Spectral gap of a quantum graph with 14 vertices and 18 wires

The wires are AB, AD, GI, HJ, IM, JN of length 1; AG, BC, BE, BJ, CK, EG, EH, FL of length 2; CD, DH, EF, FI of length 3. The Hamiltonian is −d²/dx², with ψ continuous and outgoing slopes that add up to zero at each vertex, so λ₁ = 0. Bound the gap λ₂. Which wire's length matters most?

Bounds are rounded outwards (lower ones down, upper ones up). Percentages and ratios come from the printed bounds.

Cutting CK, FL, IM or JN disconnects the graph, so rearrangement compares it only with an interval of the same length 34 (Nicaise): λ₂ ≥ π²/1156 ≥ 0.00853.

From above, take ψ linear on each wire, with A = −2, B = −3, C = −7, D = −4, E = 1, F = 9, G = 3, H = −2, I = 6, J = −3, K = −8, L = 11, M = 6, N = −3.

wire | ℓ | ∫ψ′² | ∫ψ | ∫ψ²
AB | 1 | 1 | −5/2 | 19/3
AD | 1 | 4 | −3 | 28/3
AG | 2 | 25/2 | 1 | 14/3
BC | 2 | 8 | −10 | 158/3
BE | 2 | 8 | −2 | 14/3
BJ | 2 | 0 | −6 | 18
CD | 3 | 3 | −33/2 | 93
CK | 2 | 1/2 | −15 | 338/3
DH | 3 | 4/3 | −9 | 28
EF | 3 | 64/3 | 15 | 91
EG | 2 | 2 | 4 | 26/3
EH | 2 | 9/2 | −1 | 2
FI | 3 | 3 | 45/2 | 171
FL | 2 | 2 | 20 | 602/3
GI | 1 | 9 | 9/2 | 21
HJ | 1 | 1 | −5/2 | 19/3
IM | 1 | 0 | 6 | 36
JN | 1 | 0 | −3 | 9
all | 34 | 487/6 | 5/2 | 875

With its mean removed, λ₂ ≤ (487/6)/(875 − (5/2)²/34) = 33116/356925 ≤ 0.09279.

On all such functions, ∫ψ′² − 0.09∫ψ² has the diagonal (2.38, 2.29, 1.123, 1.457, 1.563, 0.9267, 1.85, 1.653, 2.183, 2.38, 0.44, 0.44, 0.97, 0.97) and the off-diagonals −1.015 for ℓ = 1, −0.53 for ℓ = 2 and −0.3783 for ℓ = 3. Of its pivots 2.38, 1.86, 0.972, 0.664, 1.33, 0.819, 1.14, 0.805, 0.433, −5.29, 0.550, 0.10, 0.196, 0.090, one is negative, so these functions' gap exceeds 0.09. The rest of a general ψ vanishes at the vertices, adds its energy without a cross term, and costs at least π²/9. By Cauchy–Schwarz, 1/λ₂ ≤ 1/0.09 + 9/π², so λ₂ ≥ 0.08317. Dividing the wires into equal elements, the same two arguments give:

length | nodes | lower | upper | width/upper | time
1 | 30 | 0.08736 | 0.08815 | 0.90% | 2 ms
1/2 | 64 | 0.08747 | 0.08767 | 0.23% | 5 ms
1/4 | 132 | 0.087499 | 0.087549 | 0.057% | 10 ms
1/8 | 268 | 0.087506 | 0.087519 | 0.015% | 50 ms

On a wire of length ℓ, a solution of energy k² is fixed by its end values, which allows an exact count. The number of levels below k² is Σ⌊kℓ/π⌋ plus the number of negative Gaussian pivots of the vertex matrix with diagonal Σ cot kℓ and off-diagonals −1/sin kℓ.

Here every kℓ is below π, so only the pivots count.

k | pivots, A to N | count
0.29581 | 8.05, 6.28, 3.28, 2.22, 4.48, 2.75, 3.83, 2.65, 1.29, −22.3, 1.80, 0.321, 0.575, 0.0014 | 1
0.29582 | 8.05, 6.28, 3.28, 2.22, 4.48, 2.75, 3.83, 2.65, 1.29, −22.3, 1.80, 0.321, 0.574, −0.00034 | 2

The count alone gives 0.0875035 ≤ λ₂ ≤ 0.0875095, and its lower bound is 10 times the first one. The elements' best lower bound is sharper, so in all 0.087506 ≤ λ₂ ≤ 0.0875095.

Shortening a wire cannot lower λ₂. Here each in turn loses a length of 1/2.

wire | trial ψ at its vertices | new λ₂ ≥ | new λ₂ ≤ | change of midpoint
EF | 1, 9 | 0.093264 | 0.093265 | +6.6%
AG | −2, 3 | 0.091537 | 0.091538 | +4.6%
BC | −3, −7 | 0.090428 | 0.090429 | +3.3%
BE | −3, 1 | 0.090456 | 0.090457 | +3.4%
CD | −7, −4 | 0.089539 | 0.089540 | +2.3%
EH | 1, −2 | 0.089591 | 0.089593 | +2.4%
FI | 9, 6 | 0.091482 | 0.091484 | +4.5%
GI | 3, 6 | 0.092847 | 0.092848 | +6.1%
AD | −2, −4 | 0.089634 | 0.089635 | +2.4%
DH | −4, −2 | 0.088298 | 0.088299 | +0.90%
EG | 1, 3 | 0.087993 | 0.087994 | +0.56%
FL | 9, 11 | 0.092929 | 0.092930 | +6.2%
AB | −2, −3 | 0.088095 | 0.088096 | +0.67%
CK | −7, −8 | 0.090217 | 0.090218 | +3.1%
HJ | −2, −3 | 0.088109 | 0.088110 | +0.69%
BJ | −3, −3 | 0.087987 | 0.087988 | +0.55%
IM | 6, 6 | 0.088967 | 0.088968 | +1.7%
JN | −3, −3 | 0.087973 | 0.087974 | +0.53%

Among these, the largest rise is 6.6%, for EF.